BC₃²²⁺ as an irregular cluster: a lower bound from the local energy of a combination of Slater functions

An electron moves around these fixed nuclei, with positions (x, y, z) in bohr:
  1: charge 5 at (−0.03, −0.11, −0.02)
  2: charge 6 at (0.51, −0.21, 0.01)
  3: charge 6 at (0.1, 0.39, 0)
  4: charge 6 at (−0.61, −0.11, 0.01)
E is the ground-state energy. In atomic units, without the constant repulsion between the nuclei, H = −∇²/2 + V, where V is the sum over the nuclei of −(charge)/(distance from the nucleus). Write Δ for ∇².
A variational calculation with many Gaussians gives E ≈ −47.60 (computed). The task is to prove a lower bound without a basis set.

Terms that are alike share a coefficient, and are written as sums:
  Σ is over all the nuclei
  Σ_A is over nucleus 1
  Σ_C is over nucleus 3
  Σ_D is over nucleus 4
  Σ_K is over the pair (1, 3), 0.52 apart
  Σ_L is over the pair (1, 2), 0.55 apart
  Σ_M is over the pair (1, 4), 0.58 apart
  Σ_N is over the pair (2, 3), 0.73 apart
  Σ_T is over the triple (1, 2, 3)
Inside a sum, a, b and d are the electron's distances from the first, second and third nucleus. So |∇a| = 1 and Δa = 2/a, and c = ∇a·∇b is the cosine of the angle between the directions to the two nuclei. Also r² = x² + y² + z².

For a positive function P, which may have cusps but no kink across a surface, the local energy of φ = P is
  W = Hφ/φ = V − ΔP/(2P).
For any state ψ, integration by parts gives ⟨ψ|H − W|ψ⟩ = ∫|∇ψ − ψ∇φ/φ|²/2 ≥ 0, so E ≥ inf W (Barta's inequality). If P is a linear combination of fixed functions, W ≥ a given bound is one linear constraint on the coefficients for each point, so the best bound comes from linear programs, and needs no integrals. Only a few constraints are active. Adding a multiple of f to P changes W at the rate ((V − W)f − Δf/2)/P. The sum of these rates, weighted by the active constraints' Lagrange multipliers, is the rate at which the best bound starts to change, so it gives the coefficient's sign. The exception is an f that outgrows P far away, as a negative coefficient would then make P negative. Limits are for ε → 0⁺. Where W diverges, the constraint is that its leading coefficient is not negative, and the rates are those of that coefficient. The rates use the printed coefficients. Multipliers and optimized values are only computed. The multipliers add up to 1, apart from those where W diverges, and negligible ones are left out. “Proved” means that P > 0 and W ≥ the bound were verified for all configurations by interval arithmetic on boxes, with 1/r as a coordinate far away, and with each pole bounded through its coefficient. Proved bounds are rounded down, and the gaps and their percentages come from the bounds and E as printed.

Far away, W tends to −k²/2 if P falls off as exp(−kr), so the bound can only approach E if k ≤ √(−2E) ≈ 9.76. Start with equal orbitals on all the nuclei, P = Σ(exp(−8.7a)). At a nucleus, W has a pole with coefficient 8.7/P minus the charge. For one nucleus of each kind:
  nucleus 1: P ≈ 1.026, coefficient 3.480
  nucleus 2: P ≈ 1.010, coefficient 2.614
  nucleus 3: P ≈ 1.013, coefficient 2.588
  nucleus 4: P ≈ 1.007, coefficient 2.640
No pole is negative, and E ≥ −68 is proved, which leaves a gap of 20 to the computed E. W is lowest at (0.24, 0.06, 0), 0.32 from nucleus 1, which is constraint (1).

Each new term comes from a scan of simple ones, with exponents and constants sized from the variational calculation. Every candidate in turn is added, with all the coefficients roughly optimized, and is set aside if that fails or makes them very large. One of the rest is picked by how close its bound comes to the computed E, with a penalty for a long formula. The other candidates shown are sampled afterwards, favouring those that gain, but leaving out any that beat it or nearly tie. Pairs of the candidates shown are tried too, though some may be skipped. A pair is kept only if it looks clearly better than those tried that include the term picked and have no tiny coefficient. The search also tries dropping a term that it added earlier. These tries are reported only when they are adopted.

Round 1. About 160 candidates are tried for a term βf, including these:
  f = Σ_M(exp(−4.35a − 8.7b)), Δf = Σ_M((−8.7/a − 17.4/b + 18.9225(5 + 4c)) exp(−4.35a − 8.7b)).
  f = Σ_N(exp(−4.35a − 4.35b)/(a + b)), Δf = Σ_N((−8.7/(a(a + b)) − 8.7/(b(a + b)) + 37.845(1 + c)/(a + b) − 2/(a(a + b)²) − 2/(b(a + b)²) + 17.4(1 + c)/(a + b)² + 4(1 + c)/(a + b)³) exp(−4.35a − 4.35b)).
  f = Σ_K((b − a) exp(−8.7b)), Δf = Σ_K((−2/a + 2/b − 17.4(b − a)/b + 17.4(c − 1) + 75.69(b − a)) exp(−8.7b)).
  f = exp(−8.7√(0.2 + r²)), Δf = (75.69r²/(0.2 + r²) + 8.7r²/((0.2 + r²)√(0.2 + r²)) − 26.1/√(0.2 + r²)) exp(−8.7√(0.2 + r²)).
  f = Σ_N((b − a) exp(−8.7b)), Δf = Σ_N((−2/a + 2/b − 17.4(b − a)/b + 17.4(c − 1) + 75.69(b − a)) exp(−8.7b)).
  f = Σ_D(exp(−15a)), Δf = Σ_D((225 − 30/a) exp(−15a)).
  f = Σ_M(exp(−7.5a − 7.5b)), Δf = Σ_M((−15/a − 15/b + 112.5(1 + c)) exp(−7.5a − 7.5b)).
With all the coefficients optimized again:
  f | rate at (1) | best β | bound
  Σ_M(exp(−4.35a − 8.7b)) | −0.043 | no gain (meaning under about 1% of what is left to gain)
  Σ_N(exp(−4.35a − 4.35b)/(a + b)) | 16 | 1.7 | −65.1
  Σ_K((b − a) exp(−8.7b)) | 3.2 | 1.1 | −65.7
  exp(−8.7√(0.2 + r²)) | 2.2 | 27 | −58.1
  Σ_N((b − a) exp(−8.7b)) | 5.1 | 0.88 | −65.1
  Σ_D(exp(−15a)) | −0.0013 | no gain
  Σ_M(exp(−7.5a − 7.5b)) | −0.061 | no gain
Keep exp(−8.7√(0.2 + r²)), so that P = Σ(exp(−8.7a)) + β exp(−8.7√(0.2 + r²)).
With β = 30, E ≥ −58.2 is proved, which leaves a gap of 11.
At the optimum, the active constraint is:
  (1) (0.336, −0.151, −0.002), 0.18 from nucleus 2: multiplier 1

Round 2. About 160 candidates are tried for a term γf, including these:
  f = Σ_M(exp(−4.35a − 8.7b)).
  f = exp(−15√(0.2 + r²)), Δf = (225r²/(0.2 + r²) + 15r²/((0.2 + r²)√(0.2 + r²)) − 45/√(0.2 + r²)) exp(−15√(0.2 + r²)).
  f = Σ_M(b² exp(−8.7a)), Δf = Σ_M((6 − 17.4b²/a + 75.69b² − 34.8bc) exp(−8.7a)). It outgrows P far away, so γ ≥ 0.
  f = Σ_A(a² exp(−15a)), Δf = Σ_A((6 − 90a + 225a²) exp(−15a)).
With all the coefficients optimized again:
  f | rate at (1) | best γ | bound
  Σ_M(exp(−4.35a − 8.7b)) | −0.0082 | no gain
  exp(−15√(0.2 + r²)) | −0.0062 | −250 | −56.6
  Σ_M(b² exp(−8.7a)) | −0.31 | no gain
  Σ_A(a² exp(−15a)) | −0.021 | −45 | −57.2
Keep exp(−15√(0.2 + r²)), so that P = Σ(exp(−8.7a)) + β exp(−8.7√(0.2 + r²)) + γ exp(−15√(0.2 + r²)).
With γ = −250 and β = 34, E ≥ −56.6 is proved, which leaves a gap of 9.0.
At the optimum, the active constraints are:
  (1) (0.34, −0.15, 0), 0.18 from nucleus 2: multiplier 0.88
  (2) (0.02, 0.01, −0.01), 0.13 from nucleus 1: multiplier 0.12

Round 3. About 160 candidates are tried for a term δf, including these:
  f = Σ_N(exp(−7.5a − 7.5b)), Δf = Σ_N((−15/a − 15/b + 112.5(1 + c)) exp(−7.5a − 7.5b)).
  f = Σ_M((a + b) exp(−4.35a − 4.35b)), Δf = Σ_M((2/a − 8.7(a + b)/a + 2/b − 8.7(a + b)/b − 17.4(1 + c) + 37.845(1 + c)(a + b)) exp(−4.35a − 4.35b)). It outgrows P far away, so δ ≥ 0.
  f = z² exp(−8.7√(0.05 + r²))/(0.05 + r²), Δf = (2/(0.05 + r²) − 60.9z²/((0.05 + r²)√(0.05 + r²)) − 14z²/(0.05 + r²)² + 75.69r²z²/(0.05 + r²)² + 43.5r²z²/((0.05 + r²)²√(0.05 + r²)) + 8r²z²/(0.05 + r²)³) exp(−8.7√(0.05 + r²)).
  f = Σ_N(exp(−4.35a − 4.35b)), Δf = Σ_N((−8.7/a − 8.7/b + 37.845(1 + c)) exp(−4.35a − 4.35b)).
  f = z² exp(−8.7√(0.2 + r²))/(0.2 + r²), Δf = (2/(0.2 + r²) − 60.9z²/((0.2 + r²)√(0.2 + r²)) − 14z²/(0.2 + r²)² + 75.69r²z²/(0.2 + r²)² + 43.5r²z²/((0.2 + r²)²√(0.2 + r²)) + 8r²z²/(0.2 + r²)³) exp(−8.7√(0.2 + r²)).
With all the coefficients optimized again:
  f | rates at (1), (2) | weighted sum | best δ | bound
  Σ_N(exp(−7.5a − 7.5b)) | 0.22, −0.037 | 0.19 | 13 | −55.9
  Σ_M((a + b) exp(−4.35a − 4.35b)) | −0.17, −0.049 | −0.16 | no gain
  z² exp(−8.7√(0.05 + r²))/(0.05 + r²) | −0.29, −3.6 | −0.69 | −0.69 | −56.3
  Σ_N(exp(−4.35a − 4.35b)) | 1.5, −0.31 | 1.3 | 0.91 | −55.7
  z² exp(−8.7√(0.2 + r²))/(0.2 + r²) | −0.044, −0.13 | −0.054 | −33 | −55.0
Keep z² exp(−8.7√(0.2 + r²))/(0.2 + r²), so that P = Σ(exp(−8.7a)) + β exp(−8.7√(0.2 + r²)) + γ exp(−15√(0.2 + r²)) + δz² exp(−8.7√(0.2 + r²))/(0.2 + r²).
With δ = −30, γ = −300 and β = 35, E ≥ −55.1 is proved, which leaves a gap of 7.5.

Round 4. So far k = 8.7. Try other values in P = Σ(exp(−ka)) + β exp(−k√(0.2 + r²)) + γ exp(−15√(0.2 + r²)) + δz² exp(−k√(0.2 + r²))/(0.2 + r²), optimizing the coefficients for each:
  k = 7: −54.2
  k = 7.8: −54.0
  k = 8.4: −54.6
  k = 8.7: −55.0
  k = 9.1: −55.5
  k = 9.7: −56.6
Keep k = 7.8, so that P = Σ(exp(−7.8a)) + β exp(−7.8√(0.2 + r²)) + γ exp(−15√(0.2 + r²)) + δz² exp(−7.8√(0.2 + r²))/(0.2 + r²).
With δ = −15, γ = −160 and β = 15, E ≥ −54.1 is proved, which leaves a gap of 6.5.

Round 5. About 160 candidates are tried for a term ηf, including these:
  f = Σ_D(a² exp(−30a)), Δf = Σ_D((6 − 180a + 900a²) exp(−30a)).
  f = Σ_T(exp(−2.6a − 2.6b − 2.6d)).
  f = z exp(−7.8√(0.05 + r²))/(0.05 + r²), Δf = (−39z/((0.05 + r²)√(0.05 + r²)) − 10z/(0.05 + r²)² + 60.84r²z/(0.05 + r²)² + 39r²z/((0.05 + r²)²√(0.05 + r²)) + 8r²z/(0.05 + r²)³) exp(−7.8√(0.05 + r²)).
  f = Σ_N(exp(−7.5a − 7.5b)).
  f = Σ_D(a² exp(−15a)), Δf = Σ_D((6 − 90a + 225a²) exp(−15a)).
  f = Σ_C(a exp(−15a)), Δf = Σ_C((2/a − 60 + 225a) exp(−15a)).
  f = Σ_K(exp(−7.5a − 7.5b)), Δf = Σ_K((−15/a − 15/b + 112.5(1 + c)) exp(−7.5a − 7.5b)).
With all the coefficients optimized again:
  f | best η | bound
  Σ_D(a² exp(−30a)) | no gain
  Σ_T(exp(−2.6a − 2.6b − 2.6d)) | 2.1 | −53.0
  z exp(−7.8√(0.05 + r²))/(0.05 + r²) | no gain
  Σ_N(exp(−7.5a − 7.5b)) | 13 | −53.5
  Σ_D(a² exp(−15a)) | no gain
  Σ_C(a exp(−15a)) | 0.35 | −54.0
  Σ_K(exp(−7.5a − 7.5b)) | 1.2 | −53.8
Keep Σ_T(exp(−2.6a − 2.6b − 2.6d)), so that P = Σ(exp(−7.8a)) + β exp(−7.8√(0.2 + r²)) + γ exp(−15√(0.2 + r²)) + δz² exp(−7.8√(0.2 + r²))/(0.2 + r²) + η Σ_T(exp(−2.6a − 2.6b − 2.6d)).
With η = 2, δ = −15, γ = −160 and β = 14, E ≥ −53.1 is proved, which leaves a gap of 5.5.
At the optimum, the active constraints are:
  (1) (−0.39, −0.1, 0), 0.22 from nucleus 4: multiplier 0.51
  (2) (0.06, 0.28, 0), 0.12 from nucleus 3: multiplier 0.27
  (3) (−0.02, 0.03, −0.04), 0.14 from nucleus 1: multiplier 0.16
  (4) (−0.03, 0.01, 0.48), 0.51 from nucleus 1: multiplier 0.06

Round 6. About 160 candidates are tried for a term ζf, including these:
  f = Σ_M(exp(−6.24a − 1.56b)), Δf = Σ_M((−12.48/a − 3.12/b + 2.4336(17 + 8c)) exp(−6.24a − 1.56b)).
  f = Σ_M((a − b)² exp(−3.9a − 3.9b)), Δf = Σ_M((4(a − b)/a − 7.8(a − b)²/a − 4(a − b)/b − 7.8(a − b)²/b + 4(1 − c) + 30.42(1 + c)(a − b)²) exp(−3.9a − 3.9b)).
  f = Σ_L(exp(−7.8b)/(1 + a)), Δf = Σ_L((−15.6/(b(1 + a)) + 60.84/(1 + a) − 2/(a(1 + a)²) + 15.6c/(1 + a)² + 2/(1 + a)³) exp(−7.8b)).
  f = exp(−15√(0.05 + r²)), Δf = (225r²/(0.05 + r²) + 15r²/((0.05 + r²)√(0.05 + r²)) − 45/√(0.05 + r²)) exp(−15√(0.05 + r²)).
With all the coefficients optimized again:
  f | rates at (1), (2), (3), (4) | weighted sum | best ζ | bound
  Σ_M(exp(−6.24a − 1.56b)) | 2.1, −1.3, 1.0, 0.86 | 0.93 | 0.77 | −52.7
  Σ_M((a − b)² exp(−3.9a − 3.9b)) | −0.85, −0.073, 0.20, −0.0086 | −0.42 | −3.4 | −52.0
  Σ_L(exp(−7.8b)/(1 + a)) | −0.050, −0.27, −0.40, −0.13 | −0.17 | no gain
  exp(−15√(0.05 + r²)) | −0.14, −0.29, 3.1, −0.21 | 0.33 | no gain
Keep Σ_M((a − b)² exp(−3.9a − 3.9b)), so that P = Σ(exp(−7.8a)) + β exp(−7.8√(0.2 + r²)) + γ exp(−15√(0.2 + r²)) + δz² exp(−7.8√(0.2 + r²))/(0.2 + r²) + η Σ_T(exp(−2.6a − 2.6b − 2.6d)) + ζ Σ_M((a − b)² exp(−3.9a − 3.9b)).
With ζ = −3, η = 4, δ = −8, γ = −60 and β = 7, E ≥ −52.2 is proved, which leaves a gap of 4.6.

In all, P = Σ(exp(−7.8a)) + 7 exp(−7.8√(0.2 + r²)) − 60 exp(−15√(0.2 + r²)) − 8z² exp(−7.8√(0.2 + r²))/(0.2 + r²) + 4 Σ_T(exp(−2.6a − 2.6b − 2.6d)) − 3 Σ_M((a − b)² exp(−3.9a − 3.9b))
gives E ≥ −52.2. The gap is 9.7% of the binding energy, −E.